Lower bounds from smaller clusters, for charges (+1, +2, −1, −1, −2) of masses (3, 1, 1, 1, 1) in a plane

Five point charges move in a continuous plane, with H = Σ pᵢ²/2mᵢ + Σᵢ<ⱼ qᵢqⱼ/rᵢⱼ and ħ = 1. Particles 1 to 5 have charges +1, +2, −1, −1, −2 and masses 3, 1, 1, 1, 1. E is the bottom of the spectrum, at zero total momentum, with identical particles symmetric in space. Labels such as 13 name groups of particles. Bound E by splitting H.

Bounds are rounded outwards (lower ones down, upper ones up). Gaps, and percentages of them, come from the printed numbers.

If H is split into pieces, E is at least the sum of their ground energies. An attraction −g/r with kinetic energy νk²/2, where the momentum k is conjugate to the separation, has the ground energy −2g²/ν. An isolated pair has ν = 1/mᵢ + 1/mⱼ:
attracting pairs | g | ν | energy alone
13, 14 | 1 | 4/3 | −1.5
15 | 2 | 4/3 | −6
23, 24 | 2 | 2 | −4
25 | 4 | 2 | −16

Drop the repulsions (12, 34, 35, 45) and divide each particle's kinetic energy equally among its attractions. Rounded down, the pairs get ν₁₃ = ν₁₄ = ν₁₅ = 11/18; ν₂₃ = ν₂₄ = ν₂₅ = 5/6, so E ≥ −2[2 × 1/(11/18) + 4/(11/18) + 2 × 4/(5/6) + 16/(5/6)] ≥ −77.237. Better, particle 1 gives 0.18 to 13, 0.18 to 14 and 0.64 to 15; 2 gives 0.02 to 23, 0.02 to 24 and 0.96 to 25; 3 gives 0.3 to 13 and 0.7 to 23; 4 gives 0.3 to 14 and 0.7 to 24; 5 gives 0.51 to 15 and 0.49 to 25. Then ν₁₃ = ν₁₄ = 0.36; ν₁₅ = 0.7233; ν₂₃ = ν₂₄ = 0.72; ν₂₅ = 1.45, and E ≥ −2[2 × 1/0.36 + 4/0.7233 + 2 × 4/0.72 + 16/1.45] ≥ −66.463.

At zero total momentum p₁ can be eliminated, and any combination Σcₙpₙ with cⱼ − cᵢ = 1 (and c₁ = 0) is conjugate to the separation of i and j. A semidefinite program picks
k₁₃ = 0.304p₂ + p₃ + 0.229p₄ + 0.23p₅, ν₁₃ = 0.596
k₁₄ = 0.304p₂ + 0.229p₃ + p₄ + 0.23p₅, ν₁₄ = 0.596
k₁₅ = 0.618p₂ + 0.39p₃ + 0.39p₄ + p₅, ν₁₅ = 0.917
k₂₃ = −0.346p₂ + 0.654p₃ − 0.07p₄ − 0.127p₅, ν₂₃ = 1.231
k₂₄ = −0.346p₂ − 0.07p₃ + 0.654p₄ − 0.127p₅, ν₂₄ = 1.231
k₂₅ = −0.576p₂ − 0.138p₃ − 0.138p₄ + 0.424p₅, ν₂₅ = 1.741
To three decimals, Σνk² is 1.333p₂² + 1.332p₃² + 1.332p₄² + 1.333p₅² + 0.667p₂·p₃ + 0.667p₂·p₄ + 0.666p₂·p₅ + 0.666p₃·p₄ + 0.666p₃·p₅ + 0.666p₄·p₅, and twice the kinetic energy is 1.333p₂² + 1.333p₃² + 1.333p₄² + 1.333p₅² + 0.667p₂·p₃ + 0.667p₂·p₄ + 0.667p₂·p₅ + 0.667p₃·p₄ + 0.667p₃·p₅ + 0.667p₄·p₅. Unrounded, the latter minus the former is positive semidefinite. So E ≥ −2[2 × 1/0.596 + 4/0.917 + 2 × 4/1.231 + 16/1.741] ≥ −46.814.

A triple can also keep part of a repulsion. Each takes a positive part of the kinetic form, which fixes its three ν (rounded here, with their shares of the isolated values; the rest of each is spent in triples that lack that pair). Its energy is at least inf (hφ)/φ for its Hamiltonian h and any φ > 0 (Barta). Here log φ is a polynomial of 255 terms in compactified distances, and Bernstein expansions verify the infimum. With optimized shares:
134: potential −0.87/r₁₃ − 0.87/r₁₄ + 1/r₃₄, with ν₁₃ = 0.6857 (51%), ν₁₄ = 0.6857 (51%), ν₃₄ = 0.3772 (19%). Its pair 13 alone would have −2.208, and the triple is above −2.3669.
135 (and likewise 145): potential −0.13/r₁₃ − 0.07/r₁₅ + 0.1/r₃₅, with ν₁₃ = 0.11140 (8.4%), ν₁₅ = 0.04420 (3.3%), ν₃₅ = 0.03433 (1.7%). Its pair 13 alone would have −0.3034, and the triple is above −0.3096.
235 (and likewise 245): potential −2/r₂₃ − 1.2/r₂₅ + 1.9/r₃₅, with ν₂₃ = 1.4820 (74%), ν₂₅ = 0.5896 (29%), ν₃₅ = 0.5412 (27%). Its pair 23 alone would have −5.398, and the triple is above −5.4966.
125: potential −1.86/r₁₅ − 1.6/r₂₅ + 2/r₁₂, with ν₁₅ = 1.0899 (82%), ν₂₅ = 0.8068 (40%), ν₁₂ = 0.2348 (18%). Its pair 15 alone would have −6.348, and the triple is above −7.0975.
No attraction goes to 234, 123 or 124. So E ≥ −2.3669 − 2 × 0.3096 − 2 × 5.4966 − 7.0975 ≥ −21.077.

From above, 300 correlated Gaussians give E ≤ −18.090, in ball arithmetic. Relative to that energy:
pieces | E ≥ | gap | seconds
pairs, equal shares | −77.237 | 327% | –
pairs, tuned shares | −66.463 | 267% | –
pairs, mixed momenta | −46.814 | 159% | 0.04
triples | −21.077 | 17% | 320
Thus −21.077 ≤ E ≤ −18.090, from the row for triples. Triples close 90% of the gap that pairs leave.

The rest is uncertified. The triples' own trial energies add up to −20.727, so up to about 12% of their gap comes from bounding them, and the rest from the splitting. With the repulsions dropped, the best triples would give about −44.9. In the Gaussian state the repulsion is 4.34 (12), 1.05 (34) and 6.04 (35, 45), or 40% of the pairs' gap of 28.724. Each triple's mean in that state exceeds its bound. The last column is the loss, relative to |E|, of the best splitting without that triple and its copies.
triple | mean | excess, over all copies | loss without it
134 | −1.7215 | 0.6454 | 4.6%
135 (×2) | −0.2118 | 0.1956 | under 0.5%
235 (×2) | −4.8019 | 1.3894 | 37%
125 | −6.3414 | 0.7561 | 29%

The relaxations' optimal ⟨1/r⟩, beside the Gaussian state's:
pairs | coupling | pairs' optimum | triples' optimum | Gaussians
12 | +2 | dropped | 2.2 | 2.17
13, 14 | −1 | 6.71 | 3.5 | 2.21
15 | −2 | 8.72 | 4.5 | 2.96
23, 24 | −2 | 6.50 | 3.2 | 1.78
25 | −4 | 9.19 | 6.2 | 7.54
34 | +1 | dropped | 1.3 | 1.05
35, 45 | +2 | dropped | 1.6 | 1.51